Heat-bath dynamics of sequences of 4 letters with forbidden neighbours

Each site of an infinite chain holds one of a, b, c, d. There may be no string cb, cc, db, dc or dd. All allowed configurations have equal weight. At rate 1 each site is redrawn given all the others. Bound the generator's gap Δ in equilibrium.

All bounds are rounded outwards (lower ones down, upper ones up). The percentage width comes from the printed bounds, as does the percentage after “at least”, which is rounded down.

Minus the generator is H = Σhᵢ, with projectors hᵢ = 1 − (conditional average over site i). In each context, with a dot for that site, the odds of a:b:c:d are
1:1:1:1 in a·a b·a
1:1:0:0 in a·b a·c b·b b·c
1:1:1:0 in a·d b·d
1:0:0:1 in c·a
Elsewhere its value is forced.
The moves connect all fillings of 2 or more sites, so only constants are invariant.

Path coupling gives Δ ≥ κ if a one-site difference between two copies always heals faster, by κ, than it spreads. The same update rule extends to forbidden configurations, so the copies may pass through those. The difference heals at rate 1, and spreads at the total variation by which it shifts a neighbour's law. When the site beyond is a, b, c, d, that is:
difference | left | right | worst total
a/b | 1/2, 1/2, 1/2, 0 | 0, 0, 0, 0 | 1/2
a/c | 1/2, 1/2, 1/2, 0 | 1/2, 1/2, 1/2, 2/3 | 7/6
a/d | 1/4, 1/4, 1/2, 0 | 3/4, 1/2, 1/2, 2/3 | 5/4
b/c | 0, 0, 0, 0 | 1/2, 1/2, 1/2, 2/3 | 2/3
b/d | 1/3, 1/3, 0, 0 | 3/4, 1/2, 1/2, 2/3 | 13/12
c/d | 1/3, 1/3, 0, 0 | 1/2, 0, 0, 0 | 5/6
So κ = 1 − 5/4 = −1/4, which fails.

On 2 free sites (in parentheses) between fixed ones, the slowest blocks of H are
a(aa,ab,ac,ba,bb,bc,ca,da)d (and 1 more with this spectrum): [[17,−4,−4,−3,0,0,−3,−3], [−4,14,−4,0,−6,0,0,0], [−4,−4,14,0,0,−6,0,0], [−3,0,0,17,−4,−4,−3,−3], [0,−6,0,−4,14,−4,0,0], [0,0,−6,−4,−4,14,0,0], [−3,0,0,−3,0,0,9,−3], [−3,0,0,−3,0,0,−3,9]]/12, characteristic polynomial x(x − 1)³(x − 2)²(3x² − 6x + 2), eigenvalues 0, (3 − √3)/3, 1 (×3), (3 + √3)/3, 2 (×2)
c(aa,ab,ac,ad,da)a: [[5,−1,−1,−1,−2], [−1,3,−1,−1,0], [−1,−1,3,−1,0], [−1,−1,−1,3,0], [−2,0,0,0,2]]/4, characteristic polynomial x(x − 1)²(8x² − 16x + 5), eigenvalues 0, (4 − √6)/4, 1 (×2), (4 + √6)/4
c(aa,ab,ac,da)d: [[7,−2,−2,−3], [−2,4,−2,0], [−2,−2,4,0], [−3,0,0,3]]/6, characteristic polynomial x(x − 1)(3x² − 6x + 2), eigenvalues 0, (3 − √3)/3, 1, (3 + √3)/3

A short certificate, checked exactly, is M = 0.64{h₁,h₂} + 0.36{h₂,h₃} + {h₁,h₃} + ΣᵢΣ_P aᵢ(P) Pᵢ ≥ 0, where h = ΣP, with one projector P for each context:
context | a₁, a₂, a₃ | 1 − Σa
a·a | 0.29, 0.33, 0.11 | 0.27
a·b | −0.2, 0.8, 0.13 | 0.27
a·c | −0.1, 0.7, 0.13 | 0.27
a·d | 0.15, 0.43, 0.15 | 0.27
b·a | 0.29, 0.27, 0.17 | 0.27
b·b | −0.2, 0.7, 0.23 | 0.27
b·c | −0.1, 0.6, 0.23 | 0.27
b·d | 0.15, 0.39, 0.19 | 0.27
c·a | 0.35, 0.35, 0.03 | 0.27
The anticommutators have total weight 1 at each distance up to 2, as in H², and farther terms commute and have products ≥ 0. So the translates of M add up to at most H² − 0.27H, and Δ ≥ 0.27.

The transfer matrix on a, b, c, d is [[1,1,1,1], [1,1,1,1], [1,0,0,1], [1,0,0,0]]. From x(x³ − 2x² − 2x − 1) = 0 its top eigenvalue is 2.831, with left vector (1, 0.5461, 0.5461, 0.7390) and right (1, 1, 0.4780, 0.3532). Unrounded, these give P(aa) = 0.171, P(ab) = 0.171, P(ac) = 0.082, P(ad) = 0.060, P(ba) = 0.093, P(bb) = 0.093, P(bc) = 0.045, P(bd) = 0.033, P(ca) = 0.093, P(cd) = 0.033, P(da) = 0.126.

Upper bounds. A test function Σₓe^(ikx)uₓ gives Δ ≤ f/S, its Dirichlet form over its variance, per site. Below, [w] is 1 where the string w occurs and 0 elsewhere. For u = [a] − [d] at k = π, f sums probability × rate × |change|² over one direction of each move that contributes: (b→a)a 0.09327 × 1/4 × 1; (b→a)b 0.09327 × 1/2 × 1; (b→a)c 0.04458 × 1/2 × 1; (b→a)d 0.03294 × 1/3 × 1; (c→a)a 0.09327 × 1/4 × 1; (c→a)d 0.03294 × 1/3 × 1; a(d→a) 0.06032 × 1/4 × 4; a(d→b) 0.06032 × 1/4 × 1; a(d→c) 0.06032 × 1/4 × 1; b(d→a) 0.03294 × 1/4 × 4; b(d→b) 0.03294 × 1/4 × 1; b(d→c) 0.03294 × 1/4 × 1; c(d→a) 0.03294 × 1/2 × 4. S is the Fourier sum of the covariances at all distances, and both come from unrounded values. The best few distinct bounds from each length of string, with k the best multiple of π/2 or π/3 for each u:
u | mean | covariance at distance 0, 1, … | k | S | f | Δ ≤
[a] | 0.484 | 0.250, −0.0630, 0.00749 | π | 0.388 | 0.177 | 0.457
[d] | 0.126 | 0.110, −0.0159, −0.000183 | π | 0.1398 | 0.08642 | 0.619
[a] − [c] | 0.357 | 0.482, −0.132, 0.00581 | π | 0.746 | 0.338 | 0.454
[a] − [d] | 0.357 | 0.482, −0.143, 0.0209 | π | 0.8077 | 0.3433 | 0.426
[ca] | 0.0933 | 0.0846, −0.00870, 0.00294 | π | 0.1088 | 0.08642 | 0.795
[da] | 0.126 | 0.110, −0.0159, −0.000183 | π | 0.1398 | 0.08642 | 0.619
Optimizing u on 2, 3, 4, 5 sites (7, 20, 57, 161 parameters, 0.1 s) gives Δ ≤ 0.394, 0.38394, 0.38370, 0.38368 at k = 13π/16.

Lower bounds. Let εₘ be the least nonzero level of m consecutive terms with the worst fixed boundary. Terms more than 1 apart commute, so their products are ≥ 0, and ‖h‖ ≤ 1. Squaring the block and adding its translates, as Knabe did, then gives Δ ≥ (mεₘ − 1)/(m − 1). Gosset and Mozgunov's weights j(m + 1 − j) on the terms give (35/32)(ε₅ − 1/7) at m = 5. More flexibly, a semidefinite program makes Σᵢⱼhᵢhⱼ/(m − |i − j|) − γΣhᵢ/m + Y⊗1 − 1⊗Y ≥ 0 on the block, where Y acts on the excited states of m − 1 terms, within each class of strings that they connect. Over all translates Y cancels and only distant products are missing, so H² ≥ γH and Δ ≥ γ.
m | largest matrix | εₘ ≥ | that boundary | Knabe | Gosset–Mozgunov | unknowns in Y | γ | seconds
2 | 11 | 0.3876 | c…a | none | none | 23 | 0.255 | 0.08
3 | 31 | 0.3538 | c…d | 0.0307 | 0.0747 | 259 | 0.3765 | 0.2
4 | 88 | 0.3618 | c…d | 0.149 | 0.192 | 2309 | 0.38337 | 3
5 | 249 | 0.3645 | c…a | 0.205 | 0.242 | – | not run | 0.1

What mattered at m = 3. Each version of that inequality is limited by a worst block state (uncertified), whose products at distance 0, 1, … add up to about the best γ, in units of its energy. With Y = 0 it has 27, 52, 21% of its energy on successive terms, whereas Y forces equal shares.
version | % of its energy in the leading contexts | products by distance | γ
Y = 0 | a·a: 42, c·a: 28, b·d: 10, a·d: 10, the rest: 10 | 1.0000, −0.9750, 0.0320 | 0.0569
no products beyond distance 1 | a·a: 39, b·a: 23, c·a: 15, b·d: 6, the rest: 17 | 1.000, −0.717 | 0.283
full | a·a: 38, b·a: 21, c·a: 15, a·d: 6, the rest: 20 | 1.000, −0.651, 0.028 | 0.3765

So 0.38337 ≤ Δ ≤ 0.38368, a width of 0.081% of the upper bound. The level ε₅ ≤ 0.3646, with 27, 45, 21, 6, 1% of its energy on successive terms, lies at least 4.8% below Δ: the ends put it inside the bulk gap.